Handy–Bessis bounds for a superconducting island with Josephson energy −8 cos φ − 4 cos 2φ − 15 sin 2φ

A superconducting island has H = 4n² + V in units of its charging energy e²/2C, with V = −8 cos φ − 4 cos 2φ − 15 sin 2φ. The phase φ has period 2π, and n = −i d/dφ counts Cooper pairs, with no cut-off. V has a local minimum of −22.0 at φ ≈ 0.584; a local minimum of −9.39 at φ ≈ −2.40; a local maximum of 11.0 at φ ≈ −1.03; a local maximum of 20.7 at φ ≈ 2.32. Bound the lowest level, E₀.

Bounds, including derived ones, are rounded outwards (lower ones down, upper ones up). Widths come from the printed numbers.

The lowest state has no node, so cₜ = ∫ψ cos tφ dφ and sₜ = ∫ψ sin tφ dφ are the moments of a positive measure. For a test function h, (H − E)h = R with
  R = −4h″ + (−8 cos φ − 4 cos 2φ − 15 sin 2φ − E)h.
At E = E₀, ∫Rψ dφ = 0. Taking h = cos tφ and sin tφ gives
  −2cₜ₊₂ − 4cₜ₊₁ + [4t² − E]cₜ − 4cₜ₋₁ − 2cₜ₋₂ − 7.5sₜ₊₂ + 7.5sₜ₋₂ = 0
  7.5cₜ₊₂ − 7.5cₜ₋₂ − 2sₜ₊₂ − 4sₜ₊₁ + [4t² − E]sₜ − 4sₜ₋₁ − 2sₜ₋₂ = 0
With c₀ = 1, in terms of E, c₁, s₁ and c₂,
  s₂ = (−E − 8c₁ − 4c₂)/15
  s₃ = (−1800 + 32E + 256c₁ − 450Ec₁ − 2655s₁ − 120Es₁ − 1672c₂)/3615
  c₃ = (−32 − 8E + 177c₁ − 8Ec₁ − 240s₁ + 30Es₁ − 64c₂)/241
  s₄ = (−318600 − 17472E + 1928E² − 1007376c₁ + 44224Ec₁ + 401280s₁ − 50160Es₁ + 1780512c₂ − 100738Ec₂)/871215
  c₄ = (36993 + 8224E − 482E² + 50368c₁ − 7200Ec₁ + 15360s₁ − 1920Es₁ + 50368c₂ − 3856Ec₂)/58081

Their Toeplitz matrix must be positive. Where that fails, some h has R > 0, which the integral above forbids at E₀. At E = −16,
  h = 49 − 10 cos φ − 14 sin φ + cos 2φ + 30 sin 2φ
  h″ = 10 cos φ + 14 sin φ − 4 cos 2φ − 120 sin 2φ
  R = 597 − 471 cos φ − 353 sin φ − 124 cos 2φ + 281 sin 2φ − 89 cos 3φ − 17 sin 3φ + 223 cos 4φ − 67.5 sin 4φ
R is positive, with minimum 6.4 at φ ≈ 0.503. As h > 0 too, the local energy E + R/h exceeds E, and E₀ > −16 (Barta).
At E = −12.3,
  h = 14.4 + cos φ − sin φ + 4 cos 2φ + 10 sin 2φ − cos 4φ + sin 4φ
  h″ = −cos φ + sin φ − 16 cos 2φ − 40 sin 2φ + 16 cos 4φ − 16 sin 4φ
  R = 90.12 − 109.4 cos φ − 65.8 sin φ + 46.1 cos 2φ + 61.5 sin 2φ − 21.5 cos 3φ − 49.5 sin 3φ − 9.3 cos 4φ + 26.3 sin 4φ + 4 cos 5φ − 4 sin 5φ + 9.5 cos 6φ + 5.5 sin 6φ
R is positive, with minimum 1.7 at φ ≈ 0.531. Also h > 0, so E₀ > −12.3.
At E = −10.3,
  h = 1.2 − 21 cos φ − 12.2 sin φ − 3 sin 2φ − 3 sin 3φ + cos 4φ − sin 4φ
  h″ = 21 cos φ + 12.2 sin φ + 12 sin 2φ + 27 sin 3φ − 16 cos 4φ + 16 sin 4φ
  R = 118.86 − 153.9 cos φ − 23.36 sin φ + 84.7 cos 2φ − 26.6 sin 2φ − 53.5 cos 3φ + 59 sin 3φ + 51.8 cos 4φ − 56.3 sin 4φ − 26.5 cos 5φ + 10 sin 5φ − 9.5 cos 6φ − 5.5 sin 6φ
R is positive, with minimum 1.2 at φ ≈ 1.06. Here h changes sign at φ ≈ −0.855 and 1.95. Kept only where h < 0, so that hR < 0, the test function is a trial state of energy below E, so E₀ < −10.3.
The table has the best bounds found as more moments are used, each with an exactly checked h. Diagonalization guides the search for E. The interval's width is relative to the first excitation energy, E₁ − E₀ ≈ 11.2.

moments up to | matrix size | E₀ | width | seconds
harmonic 2 | 3 | [−22.1, 20.8] | 3.8 | 0.03
harmonic 4 | 5 | [−14.8, 2.4] | 1.5 | 0.03
harmonic 6 | 7 | [−12.1, −10.5] | 0.14 | 0.04
harmonic 8 | 9 | [−11.451, −11.360] | 0.0081 | 0.06
harmonic 10 | 11 | [−11.4073, −11.4040] | 2.9×10⁻⁴ | 0.09
harmonic 12 | 13 | [−11.405691, −11.405617] | 6.6×10⁻⁶ | 0.1
harmonic 14 | 15 | [−11.4056546, −11.4056533] | 1.2×10⁻⁷ | 0.2

E₀ is concave in the coefficient of sin 2φ in V, with slope ⟨sin 2φ⟩. The same method gives E₀ ≥ −11.703964 at −15.5 and E₀ ≥ −11.111345 at −14.5. The chords to E₀ ≤ −11.4056533 at −15 put ⟨sin 2φ⟩ in [0.5886, 0.5967], and diagonalization gives 0.5927.

Perturbation theory about the free island multiplies its lowest state by 1 + h₁ + h₂ + …, with
  h₁ = (32 cos φ + 4 cos 2φ + 15 sin 2φ)/16
  h₂ = (23040 cos φ + 86400 sin φ + 9216 cos 2φ + 2560 cos 3φ + 9600 sin 3φ − 1881 cos 4φ + 1080 sin 4φ)/18432
Its partial sums, of the terms as rounded, compare with the best bounds on E₀ as follows.

order | energy term | sum | (sum − nearer bound)/(E₁ − E₀)
0 and 1 | 0 | 0 | 1.0
2 | −497/32 ≈ −15.53 | −15.53 | −0.37
3 | −6 | −21.53 | −0.90
4 | ≈ −16.37 | −37.90 | −2.4
5 | 219965/9216 ≈ 23.87 | −14.03 | −0.23
6 | ≈ 202.34 | 188.31 | 18

Let E* be the lowest level for V = −8 cos φ − 2 cos 2φ − 15 sin 2φ. With test functions h,
  R = −4h″ + (−8 cos φ − 2 cos 2φ − 15 sin 2φ − E)h
  −cₜ₊₂ − 4cₜ₊₁ + [4t² − E]cₜ − 4cₜ₋₁ − cₜ₋₂ − 7.5sₜ₊₂ + 7.5sₜ₋₂ = 0
  7.5cₜ₊₂ − 7.5cₜ₋₂ − sₜ₊₂ − 4sₜ₊₁ + [4t² − E]sₜ − 4sₜ₋₁ − sₜ₋₂ = 0
  s₂ = (−E − 8c₁ − 2c₂)/15
  s₃ = (−1800 + 16E + 1028c₁ − 450Ec₁ − 3075s₁ − 60Es₁ − 1768c₂)/3435
  c₃ = (−16 − 8E + 173c₁ − 4Ec₁ − 180s₁ + 30Es₁ − 32c₂)/229
At E = −16,
  h = 90 + cos 2φ + 50 sin 2φ
  h″ = −4 cos 2φ − 200 sin 2φ
  R = 1064 − 724 cos φ − 200 sin φ − 148 cos 2φ + 250 sin 2φ − 4 cos 3φ − 200 sin 3φ + 374 cos 4φ − 57.5 sin 4φ
R is positive, with minimum 24 at φ ≈ 0.599. Also h > 0, so E* > −16.
Moments up to harmonic 14 put E* in [−10.9012304, −10.9012293], and E* − E₀ in [0.5044229, 0.5044253].